Free energy of a lattice gas with plaquette interactions

Each site of the infinite square lattice is empty (0) or occupied (1). Every 2×2 block has Boltzmann weight 2 with no particle or just an adjacent pair; 1 with one particle, three particles or four particles; and is otherwise forbidden. Bound κ = lim Z^(1/N), where Z sums these weights on a rectangle of N sites with free boundaries. The free energy per site is −kT ln κ.

Bounds are rounded outwards (lower ones down, upper ones up). Gaps and percentages come from the printed numbers.

Let λₙ and μₙ be the growth factors of Z per row on an open strip and on a cylinder, with rows of n sites. Building Z column by column instead uses a matrix S that is symmetric, because the weights are mirror symmetric. Rayleigh's principle for S, with half of a strip as trial vector, gives κ^(n−m) ≥ λₙ/λₘ for odd m < n, and tr Sⁿ gives κⁿ ≤ μₙ for even n (Calkin–Wilf).

Each growth factor is the top eigenvalue of a transfer matrix T. Rows equivalent under spatial symmetry form one class. Entry (i, j) sums the weights of all rows of class j that can follow one of class i. Rows that are forbidden, or that nothing can follow, are left out.

Strip of 1, on 0, 1: T = [1 1; 1 1], so λ₁ = 2.
Strip of 2, on 00, 01, 11: T = [2 2 2; 1 2 1; 2 2 1] has the characteristic factor x³ − 5x² + 2, so λ₂ ≈ 4.9173.
Cylinder of 2, joined both ways round, on 00, 01, 11: T = [4 2 4; 1 4 1; 4 2 1] has the characteristic factor x² − 6x − 14, so μ₂ = 3 + √23 ≈ 7.7958.
Strip of 3, on 000, 001, 010, 011, 101, 111: T = [4 4 1 4 1 4; 2 5 0 1 2 2; 1 0 4 4 0 1; 2 1 2 3 0 1; 1 4 0 0 4 1; 4 4 1 2 1 1] maps (40, 27, 17, 18, 21, 30) to (498, 335, 210, 225, 262, 372), so 210/17 ≤ λ₃ ≤ 225/18. Numerically, λ₃ ≈ 12.433.
Cylinder of 3, on 000, 001, 011, 111: T = [8 6 6 8; 2 8 4 2; 2 4 4 1; 8 6 3 1] maps (22, 10, 7, 15) to (398, 182, 127, 272), so 398/22 ≤ μ₃ ≤ 182/10. Numerically, μ₃ ≈ 18.134.
Strip of 4, on 0000, 0001, 0010, 0011, 0101, 0110, 0111, 1001, 1011, 1111: T = [8 8 4 8 2 2 8 2 4 8; 4 10 1 4 2 0 2 4 5 4; 2 1 8 4 4 2 5 0 2 2; 4 4 4 4 2 1 3 1 2 2; 1 2 4 2 8 0 2 0 4 1; 2 0 4 2 0 4 4 0 0 1; 4 2 5 3 2 2 3 0 1 1; 2 8 0 2 0 0 0 8 4 2; 2 5 2 2 4 0 1 2 4 1; 8 8 4 4 2 1 2 2 2 1] maps (57, 38, 26, 28, 20, 15, 23, 27, 22, 39) to (1796, 1206, 819, 869, 626, 465, 718, 856, 696, 1214), so 465/15 ≤ λ₄ ≤ 1206/38. Numerically, λ₄ ≈ 31.442.
Cylinder of 4, on 0000, 0001, 0011, 0101, 0111, 1111: T = [16 16 16 2 16 16; 4 17 8 4 9 4; 4 8 10 0 4 2; 1 8 0 16 8 1; 4 9 4 4 5 1; 16 16 8 2 4 1], so μ₄ ≈ 43.883.
Cylinder of 6, on 000000, 000001, 000011, 000101, 000111, 001001, 001011, 001111, 010101, 010111, 011011, 011111, 111111: T = [64 96 96 24 96 12 48 96 2 24 12 96 64; 16 76 40 33 40 16 48 40 4 25 8 44 16; 16 40 44 8 24 8 26 26 0 4 8 20 8; 4 33 8 72 24 0 32 8 16 36 4 25 4; 16 40 24 24 28 1 12 12 4 12 1 13 4; 4 32 16 0 2 64 64 32 0 8 8 16 4; 4 24 13 16 6 16 44 13 0 8 8 12 2; 16 40 26 8 12 16 26 14 0 4 4 8 2; 1 12 0 48 12 0 0 0 64 48 0 12 1; 4 25 4 36 12 4 16 4 16 24 0 9 1; 4 16 16 8 2 8 32 8 0 0 16 8 1; 16 44 20 25 13 8 24 8 4 9 4 7 1; 64 96 48 24 24 12 24 12 2 6 3 6 1] maps (41, 20, 12, 11, 11, 10, 7, 10, 7, 7, 5, 10, 23) to (11106, 5406, 3310, 3006, 2869, 2774, 1902, 2644, 1868, 1825, 1353, 2726, 6210), so 1825/7 ≤ μ₆ ≤ 2774/10. Numerically, μ₆ ≈ 270.22.

Each eigenvalue lies between a Rayleigh quotient and the largest ratio (Tv)ᵢ/vᵢ of a positive vector (Collatz–Wielandt), and what follows uses those enclosures unrounded, or the exact values. The table skips some odd n, takes the best m, and gives the least gap so far in ln κ over the estimated entropy, Δ ≈ 0.50 per site.
n | m | κ ≥ | κ ≤ | gap/Δ | time
2 | 1 | 2.4586 | 2.7922 | 25% | <0.01 s
3 | 1 | 2.4932 | – | 23% | <0.01 s
4 | 3 | 2.5288 | 2.5739 | 3.5% | <0.01 s
5 | 3 | 2.5308 | – | 3.4% | <0.01 s
6 | 5 | 2.5331 | 2.5427 | 0.76% | <0.01 s
8 | 7 | 2.5335 | 2.5361 | 0.21% | <0.01 s
10 | 9 | 2.53361 | 2.53432 | 0.056% | <0.01 s
12 | 11 | 2.53362 | 2.53384 | 0.017% | 0.03 s
14 | 13 | 2.533624 | 2.533694 | 0.0055% | 0.1 s
16 | 15 | 2.533625 | 2.533648 | 0.0018% | 0.6 s

In ln κ, the row n = 4 lies 0.38% of Δ below the best lower bound and 3.2% above the best upper one, whereas the naive λ₄^(1/4) = 2.368 lies 14% below the lower.

Altogether 0.9296510 ≤ ln κ ≤ 0.9296602. Averaging each interaction independently, like Pauling, gives κ ≈ 2 × 19/16 = 2.3750, whose logarithm lies 13% of Δ below the lower bound.